Moment hierarchy for a Kitaev–Heisenberg–Γ-type model on a planar tiling (4.6²; 6².8), K = (−1, −1, −1, −1), J = 0.5, Γ = 0.5

Spins 1/2 with Pauli matrices σ = (X, Y, Z) sit on an infinite planar tiling with the polygons (4.6²; 6².8) around its vertices. Its 2D cell has 24 sites (A1 to A8, B1 to B8, C1 to C8), and B5(1,0) is B5 shifted by (1,0) cells. Each cell's 36 bonds form four symmetry classes:
class 1, K₁ = −1: x-bonds A1–B1, A2–B8, A3–B2, A4–B7, A5–B5(1,0), A6–B4, A7–B6(0,1), A8–B3(−1,0); y-bonds A1–B3, A2–B6, A3–B4, A4–B5, A5–B1, A6–B8(0,1), A7–B2, A8–B7 (making octagons)
class 2, K₂ = −1: x-bonds C1–C2, C3–C4, C5–C6, C7–C8; y-bonds C1–C4, C2–C3, C5–C7, C6–C8 (making squares)
class 3, K₃ = −1: z-bonds B1–B2, B3–B6, B4–B5, B7–B8 (making dimers)
class 4, K₄ = −1: z-bonds A1–C1, A2–C4, A3–C2, A4–C3, A5–C5, A6–C6(−1,0), A7–C7, A8–C8(−1,−1) (making dimers)
H = Σ K σᵞᵢσᵞⱼ + J Σ σᵢ·σⱼ + Γ Σ (σᵅᵢσᵝⱼ + σᵝᵢσᵅⱼ) counts each bond once, with J = 0.5 and Γ = 0.5. Here γ is the bond's own axis, and α and β are the other two. Bound the ground-state energy per site, e.

Bounds and proved ranges are rounded outwards (lower ends down, upper ends up). Gaps and percentages come from the printed numbers.

Let k₁, k₂, k₃, k₄ be the means of ⟨σᵞσᵞ⟩ over each class, c₁, c₂, c₃, c₄ those of ⟨σ·σ⟩ over each class and g₁, g₂, g₃, g₄ those of ⟨σᵅσᵝ + σᵝσᵅ⟩ over each class. Then e = −(2/3)k₁ − (1/3)k₂ − (1/6)k₃ − (1/3)k₄ + (1/3)c₁ + (1/6)c₂ + (1/12)c₃ + (1/6)c₄ + (1/3)g₁ + (1/6)g₂ + (1/12)g₃ + (1/6)g₄. A symmetry that permutes the bonds' axes permutes X, Y and Z with them, by a rotation that includes time reversal if the permutation is odd. One bond is diagonal in Bell states, with levels −0.5, 1.5, −1.5, 0.5. Term by term, e ≥ −(3/2) × 1.5 = −2.2500.

Any state bounds e from above. These repeat a unit along the given cell vectors, perhaps with commuting or disjoint gates on top, so that interval arithmetic can evaluate them on the infinite lattice.
optimized unit | repeated by | e ≤
24 unentangled spins | (1,0) (0,1) | −0.8568
24 spins with 36 commuting gates exp(−iθSᶻSᶻ), one a bond, in local axes | (1,0) (0,1) | −1.0190
one 15-site and one 9-site cluster | (1,0) (0,1) | −1.0463
one 15-site and one 9-site cluster joined by five 4-site gates | (1,0) (0,1) | −1.0839

The matrix ⟨P†Q⟩ over any list of operators is positive semidefinite in every state. A ground state averaged over symmetries keeps its energy, so entries can be equated under translations and 16 point operations, and many vanish or coincide by spin symmetries and time reversal. Optimizing over the remaining entries, or moments, is a semidefinite program, whose dual certificate is verified in interval arithmetic. Lists are centred on A1, B1 and C1, with 1 included, and reach is the sum of an operator's sites' distances from the centre, in bonds. For example, with A1, B1, B3, C1 as sites 0 to 3, the matrix's real part includes
P \ Q | X₀ | X₁ | X₂ | iZ₀Y₃ | iZ₀Z₁
X₀ | 1 | k₁ | ⟨X₀X₂⟩ | ⟨Y₀Y₃⟩ | ⟨Y₀Z₁⟩
X₁ | k₁ | 1 | ⟨X₁X₂⟩ | 0 | ⟨Z₀Y₁⟩
X₂ | ⟨X₀X₂⟩ | ⟨X₁X₂⟩ | 1 | 0 | 0
iZ₀Y₃ | ⟨Y₀Y₃⟩ | 0 | 0 | 1 | ⟨Z₁Y₃⟩
iZ₀Z₁ | ⟨Y₀Z₁⟩ | ⟨Z₀Y₁⟩ | 0 | ⟨Z₁Y₃⟩ | 1

rung | operators added (how many at each centre) | moments | e ≥ | relative gap to −1.0839 | seconds
1 | X, Y, Z to reach 1 (12+12+12); H's own bond strings to reach 1 (15+15+15) | 67 | −1.3282 | 23% | <0.1
2 | X, Y, Z to reach 2 (30+30+27); H's own bond strings to reach 3 (45+45+45) | 831 | −1.3136 | 21% | 0.2
3 | other Pauli strings on bonds to reach 1 (12+12+12) | 1176 | −1.2399 | 14% | 0.4
4 | X, Y, Z to reach 7 (261+270+243); other Pauli strings on bonds to reach 3 (36+36+36) | 4288 | −1.2040 | 11% | 21
Three-spin products live on connected triples.

Starting from rung 3's −1.2399, each group of operators is either dropped or extended by one shell, and the extensions' gains were used to choose rung 4:
operators | e ≥ if dropped | next reach (how many) | moments | e ≥ if extended
X, Y, Z | −1.2917 | 3 (57+60+48) | 1419 | −1.2178
H's own bond strings | −1.3320 | 5 (105+105+90) | 2932 | −1.2355
other Pauli strings on bonds | −1.3136 | 3 (36+36+36) | 2155 | −1.2248
three-spin products | absent | 2 (81+81+81) | 2093 | −1.2273
Dropping H's own bond strings costs most, 0.0921 or 59% of that rung's gap. Of the extensions that were run, that of X, Y, Z gains most, 0.0221 or 14% of that rung's gap.

Rung 4 raises the −2.2500 found by hand to −1.2040, with a separate certificate that isn't printed. So −1.2040 ≤ e ≤ −1.0839, which is 0.2271 to 0.3472 below the unentangled state's −0.8568. Minimizing and maximizing a mean under rung 3 and e ≤ −1.0839 bounds it too.
symmetry-averaged mean | rung 4, uncertified | best trial state | proved range
k₁ | 0.481 | 0.326 | −0.090 to 0.674
k₂ | 0.470 | 0.355 | −0.494 to 0.691
k₃ | 0.516 | 0.572 | not run
k₄ | 0.508 | 0.549 | not run
c₁ | 0.335 | 0.087 | not run
c₂ | 0.330 | 0.201 | not run
c₃ | 0.392 | 0.519 | not run
c₄ | 0.363 | 0.341 | not run
g₁ | −0.967 | −0.717 | not run
g₂ | −0.940 | −0.802 | not run
g₃ | −0.999 | −1.100 | not run
g₄ | −1.015 | −1.011 | −1.779 to 0.339

At other values of Γ, rung 3 and a state with commuting gates, its repeating unit and angles chosen afresh for each row, give these bounds, beside some of the rung's uncertified means:
Γ | e ≥ | e ≤ | relative gap | g₁ | g₂ | g₃ | g₄
−0.1 | −0.7722 | −0.6939 | 11% | 0.51 | 0.43 | 0.54 | 0.60
0.1 | −0.7655 | −0.6913 | 11% | −0.40 | −0.33 | −0.48 | −0.51
0.3 | −0.9557 | −0.8085 | 18% | −0.78 | −0.76 | −0.88 | −0.88
0.7 | −1.5509 | −1.2601 | 23% | −1.06 | −1.00 | −1.08 | −1.08
0.9 | −1.8685 | −1.5173 | 23% | −1.07 | −1.02 | −1.09 | −1.09
1.3 | −2.5120 | −2.0326 | 24% | −1.08 | −1.04 | −1.09 | −1.10